Sturmian bounds for H₁₀⁹⁺ as a piece of the honeycomb lattice

Nuclei 1–10, each of charge 1, are fixed in the xy plane at (0,3), (2,3), (3,2), (5,0), (5,2), (6,1), (6,3), (8,1), (9,0) and (11,0), with x in units of 0.25 and y in units of 0.25√3. An electron in ℝ³, at distances r₁, …, r₁₀ from them, has H = −½Δ − 1/r₁ − … − 1/r₁₀ in atomic units. We enclose its ground energy E.

Bounds are rounded outwards (lower ones down, upper ones up), and the ratios Mv/v up for E's lower bound and down for its upper one. Gaps and percentages of −E come from the printed bounds.

The point group C₂h makes the sites within {1,10}, {2,9}, {3,8}, {4,7} and {5,6} equivalent. The table gives the distances Rᵢⱼ, the potential of the other charges Zⱼ, and ⟨H⟩ (rounded up) in each nucleus's own 1s orbital. Distances, overlaps and matrices are shown rounded, but used unrounded.
site | to 1,10 | to 2,9 | to 3,8 | to 4,7 | to 5,6 | Σ Zⱼ/Rᵢⱼ | 1s energy
1 | 3.04 | 0.5, 2.60 | 0.866, 2.18 | 1.5, 1.80 | 1.32, 1.73 | 6.88 | −5.56
2 | 0.5, 2.60 | 2.18 | 0.5, 1.73 | 1, 1.5 | 0.866, 1.32 | 9.00 | −6.35
3 | 0.866, 2.18 | 0.5, 1.73 | 1.32 | 0.866, 1 | 0.5, 0.866 | 10.3 | −6.94
4 | 1.5, 1.80 | 1, 1.5 | 0.866, 1 | 1.32 | 0.5, 0.866 | 8.95 | −6.71
5 | 1.32, 1.73 | 0.866, 1.32 | 0.5, 0.866 | 0.5, 0.866 | 0.5 | 11.6 | −7.30
Site 5 gives E ≤ −7.30, and merging all 10 units of charge gives E ≥ −50.

In the inner product of −½Δ + k²/2, k/rᵢ = Σₙ Pᵢₙ/n, where Pᵢₙ projects on the n² Sturmians of shell n about site i (hydrogen orbitals, all with exponent k). So H ≥ −k²/2 exactly when K = Σ ZᵢPᵢₙ/n is at most k (Birman–Schwinger). Past shell N, replacing 1/n by 1/(N+1) raises K and gives a lower bound on E, while replacing it by 0 gives an upper bound. As Σₙ Pᵢₙ = 1, either leaves a finite matrix.

For N = 1, K ≤ 5 + ½Σ ZᵢPᵢ₁, and that sum's nonzero eigenvalues are those of Mᵢⱼ = S(Rᵢⱼ)Zⱼ, with the overlap S(R) = (1+kR)e^(−kR). For a positive v, the top one lies between the least and greatest (Mv)ᵢ/vᵢ (Collatz–Wielandt). At k = 5.9, S(0.5) = 0.207, S(0.866) = 0.037, S(1) = 0.019, S(1.32) = 0.0036, S(1.5) = 0.0014 and the rest are under 0.0005. Here are M, with its columns summed over equivalent sites, and a v:
M | 1,10 | 2,9 | 3,8 | 4,7 | 5,6 | v | Mv/v
1 | 1.000 | 0.207 | 0.037 | 0.002 | 0.004 | 1 | 1.250
2 | 0.207 | 1.000 | 0.207 | 0.020 | 0.040 | 1 | 1.475
3 | 0.037 | 0.207 | 1.004 | 0.056 | 0.244 | 1 | 1.548
4 | 0.002 | 0.020 | 0.056 | 1.004 | 0.244 | 1 | 1.326
5 | 0.004 | 0.040 | 0.244 | 0.244 | 1.207 | 1 | 1.739
So K ≤ 5 + 1.739/2 ≤ 5.9, and E ≥ −17.405.
For the upper bound, K ≥ Σ ZᵢPᵢ₁. At k = 3, S(0.5) = 0.558, S(0.866) = 0.268, S(1) = 0.199, S(1.32) = 0.094, S(1.5) = 0.061, S(1.73) = 0.034, S(1.80) = 0.029, S(2.18) = 0.011, S(2.60) = 0.0036 and S(3.04) = 0.0011. Here are M, with its columns summed over equivalent sites, and a v:
M | 1,10 | 2,9 | 3,8 | 4,7 | 5,6 | v | Mv/v
1 | 1.001 | 0.561 | 0.279 | 0.090 | 0.128 | 3 | 3.316
2 | 0.561 | 1.011 | 0.592 | 0.260 | 0.362 | 5 | 3.382
3 | 0.279 | 0.592 | 1.094 | 0.467 | 0.826 | 8 | 3.009
4 | 0.090 | 0.260 | 0.467 | 1.094 | 0.826 | 7 | 3.031
5 | 0.128 | 0.362 | 0.826 | 0.826 | 1.558 | 10 | 3.015
So K reaches 3.009 ≥ 3, and E ≤ −4.5.

More shells, with k tuned, give these bounds in interval arithmetic. Only functions invariant under C₂h are needed, as the ground state is positive.
N | functions | tail 10/(N+1) | lower | upper | gap/(−E) | time
1 | 5 | 5 | −16.8 | −4.6 | 118% | 30 ms
2 | 20 | 10/3 | −11.9 | −7.1 | 46% | 20 ms
3 | 50 | 5/2 | −10.8 | −8.7 | 20% | 30 ms
4 | 100 | 2 | −10.51 | −9.66 | 8.2% | 30 ms
6 | 280 | 10/7 | −10.40 | −10.26 | 1.4% | 70 ms
8 | 600 | 10/9 | −10.380 | −10.345 | 0.34% | 0.3 s
12 | 1820 | 10/13 | −10.3738 | −10.3664 | 0.071% | 3.3 s
From N = 8 to 12 the gap falls like N^−3.8. The upper bound passes site 5's −7.30 by N = 3. An uncertified Ritz calculation in 466 Gaussians gives −10.3709.

A cut only misprices the weight beyond it. Here, uncertified, are the N = 12 trial state's weights ⟨Pᵢₙ⟩ in percent, the Gaussians' ⟨1/rᵢ⟩ = −∂E/∂Zᵢ, and the same derivative of the N = 2 lower bound.
site | n=1 | 2 | 3 | 4 | 5 | 6 | n>6 | ⟨1/rᵢ⟩ | at N=2
1 | 0.8 | 4.8 | 15.3 | 26.7 | 26.5 | 14.7 | 11.2 | 0.695 | 1.25
2 | 5.5 | 17.7 | 30.1 | 26.4 | 12.7 | 4.2 | 3.4 | 0.998 | 1.45
3 | 20.4 | 35.4 | 29.2 | 10.6 | 2.7 | 0.8 | 0.9 | 1.48 | 1.86
4 | 14.7 | 37.9 | 34.1 | 10.0 | 2.0 | 0.6 | 0.7 | 1.39 | 1.69
5 | 45.2 | 39.2 | 12.5 | 2.1 | 0.6 | 0.1 | 0.3 | 2.01 | 2.44
So ⟨−½Δ⟩ ≈ −10.37 + 2×0.695 + 2×0.998 + 2×1.48 + 2×1.39 + 2×2.01 ≈ 2.8. Cutting only some sites from 8 shells to 2 drops the lower bound from −10.38 to −11.04 for {1,10} (6.4% of −E), −10.71 for {2,9} (3.2%), −10.49 for {3,8} (1.1%), −10.47 for {4,7} (0.87%) and −10.41 for {5,6} (0.29%).

Multiplying every length by t, at N = 8, with the nuclear repulsion U ≥ 46.64/t:
t | E | gap/(−E) | E + U at least
0.25 | [−25.120, −25.103] | 0.068% | 161
0.5 | [−16.752, −16.730] | 0.13% | 76.5
0.75 | [−12.756, −12.728] | 0.22% | 49.4
1 | [−10.380, −10.345] | 0.34% | 36.2
1.25 | [−8.793, −8.749] | 0.50% | 28.5
1.5 | [−7.652, −7.596] | 0.74% | 23.4
2 | [−6.116, −6.025] | 1.5% | 17.2
E rises with t (Lieb–Simon), so each row's lower bound holds out to the next, starting from −50 at t = 0. That keeps E + U above hydrogen's −0.5 for all t ≤ 2.